A ±J spin glass on the diamond lattice, repeating every 24 sites

The infinite diamond lattice has sites (0,0,0), (1,1,1), repeated with periods (2,2,0), (2,0,2) and (0,2,2), with metric R² = x² + y² + z². Spins σ = ±1 have H = −Σ J σσ′, with bonds on the pairs at R² = 3. The couplings have periods (6,6,0), (4,0,4) and (0,4,4). A cell's sites are a (0,0,0), b (2,2,0), c (4,4,0), d (1,1,1), e (3,3,1), f (5,5,1), g (2,0,2), h (0,2,2), i (4,2,2), j (2,4,2), k (6,4,2), l (4,6,2), m (3,1,3), n (1,3,3), o (5,3,3), p (3,5,3), q (7,5,3), r (5,7,3), s (2,2,4), t (4,4,4), u (6,6,4), v (3,3,5), w (5,5,5), x (7,7,5). Two letters name a bond, which may cross into the next cell. Unless listed, J = 1.

Sample 1: J = −1 on cq, cr, ej, hn, io, iw, ko, kq, lr, ms, qu, sv, sx.
Sample 2: J = −1 on am, cf, cq, ei, fl, gv, hv, io, iw, jn, lr, lx, ms, ns, pt, ru, sx, tv, tw.
Sample 3: J = −1 on an, cq, cr, fk, gq, hn, kx, lp, ot.
Sample 4: J = −1 on af, an, bo, fk, hn, io, jw, ko, kx, sx, tv, tw.

Bound each sample's ground-state energy per cell, E₀, over all configurations of the infinite lattice.

Per cell, E = −S + 2W, where S is the sum of the strengths |J|, and W is that sum over the broken (positive) terms. A loop with a negative product of J is frustrated: it must break a bond. If such loops are weighted so that those through each term add to at most its strength, their total weight is at most W. Those tried here repeat no letter, and loops must close in the infinite lattice.

Sample 1 has S = 48. Its shortest candidates have 6 terms (adboim, adgqkf, adgvsn, adhrlf, afcqgm, afkxsn, amgvhn, amiwjn, becqko, beiwtp, bejwto, bokxlp, cejplf, cejwuq, cfkxur, dgqurh, fkotpl, fkqurl, gmiwtv, gmsxuq, gqkxsv, hnjwtv, hrlxsv, imsvto, iokxuw, jnsvtp, kotwuq, lptwur), and the best weights give W ≥ 101/15. Allowing up to 8, 10 terms (64, 308 candidates) gives 299/43, 7.
The certificate puts weight 1 on amgvhn; 1/2 on adhrlf, adgqkf, beiwtp, cfkxur, cejplf, cejwuq, dgqurh, iokxuw, imsvto, jnsvtp, bokqcrlp, beimsnjwto. So E₀ ≥ −48 + 2·7 = −34.
Setting σ = +1 only on j, l, n, o, p, s, t, v, and reversing all spins with each step of (4,0,4) or (0,4,4), breaks am, fl, kq, kx, qu, sv, tw, so W = 7 and E₀ = −34. The shortest loops proved 96% of W. A ground state can break terms with spare strength only at zero density, and here these are bd, lx, sx.

Sample 2 has S = 48. Its shortest candidates have 6 terms (adbpjn, adhvsm, afcqgm, afcrhn, aflxsm, amgvhn, amiwjn, bdgmie, bdgvtp, bdhnje, becqko, becrlp, bejwto, bokxlp, ceiokf, ceiwur, cejwuq, cqgvhr, cqkxlr, dgqurh, eiotpj, fkqurl, hnsxur, imsvto, jplxuw, kotwuq), and the best weights give W ≥ 33/5. Allowing up to 8 terms (66 candidates) gives 7.
The certificate puts weight 1/2 on adhvsm, amiwjn, afcrhn, becqko, bokxlp, bdhnje, bdgvtp, cqgvhr, eiotpj, fkqurl, imsvto, jplxuw, adgqurlf, ceiwuxkf. So E₀ ≥ −48 + 2·7 = −34.
Setting σ = +1 only on b, c, e, j, l, p, r, s, v, w breaks am, bd, bo, hr, io, lr, uw, so W = 7 and E₀ = −34. The shortest loops proved 94% of W. Strength is spare on gm, ns, sx, tw.

Sample 3 has S = 48. Its shortest candidates have 6 terms (adbpjn, adgvsn, afcrhn, afkxsn, amiwjn, bdhnje, bdhvto, becqko, bejwto, ceiokf, ceiwur, cejplf, cejwuq, cfkxur, cflxuq, cqgvhr, cqkxlr, dgmsnh, dgqurh, eiotpj, fkotpl, fkqurl, gmsxuq, hnjwtv, hnsxur, imsvto, iokxuw, jplxuw, kotwuq, lptwur), and the best weights give W ≥ 73/11. Allowing up to 8 terms (58 candidates) gives 7.
The certificate puts weight 1/2 on adgvsn, afkxsn, becqko, bdhnje, cqkxlr, ceiokf, dgqurh, eiotpj, gmsxuq, hnjwtv, jplxuw, lptwur, adbotvsm, afcrhvgm. So E₀ ≥ −48 + 2·7 = −34.
Setting σ = +1 only on k, q breaks an, cr, hn, ko, lp, ot, qu, so W = 7 and E₀ = −34. The shortest loops proved 95% of W. Strength is spare on bp, fl, im, iw.

Sample 4 has S = 48. Its shortest candidates have 6 terms (adbpjn, adgvsn, adhrlf, afcqgm, afcrhn, afkxsn, bdgvtp, bdhnje, beiwtp, bejwto, boiwjp, bokxlp, ceiokf, cejwuq, cqkxlr, dgmsnh, eiotpj, fkqurl, gmsxuq, hrlxsv, iokxuw, jnsvtp, jplxuw, lptwur), and the best weights give W ≥ 6.
The certificate puts weight 1 on adgvsn, afcqgm, fkqurl; 1/2 on beiwtp, bokxlp, bdhnje, eiotpj, iokxuw, jplxuw. So E₀ ≥ −48 + 2·6 = −36.
Setting σ = +1 only on f, j, l, n, o, p, t, x breaks bp, cf, ej, lr, ns, ux, so W = 6 and E₀ = −36. Strength is spare on bd, bo, ce, cr, dh, hn, hr, hv, im, jn, jw, ms, ot, sx, tv, tw.

All this took 3 s.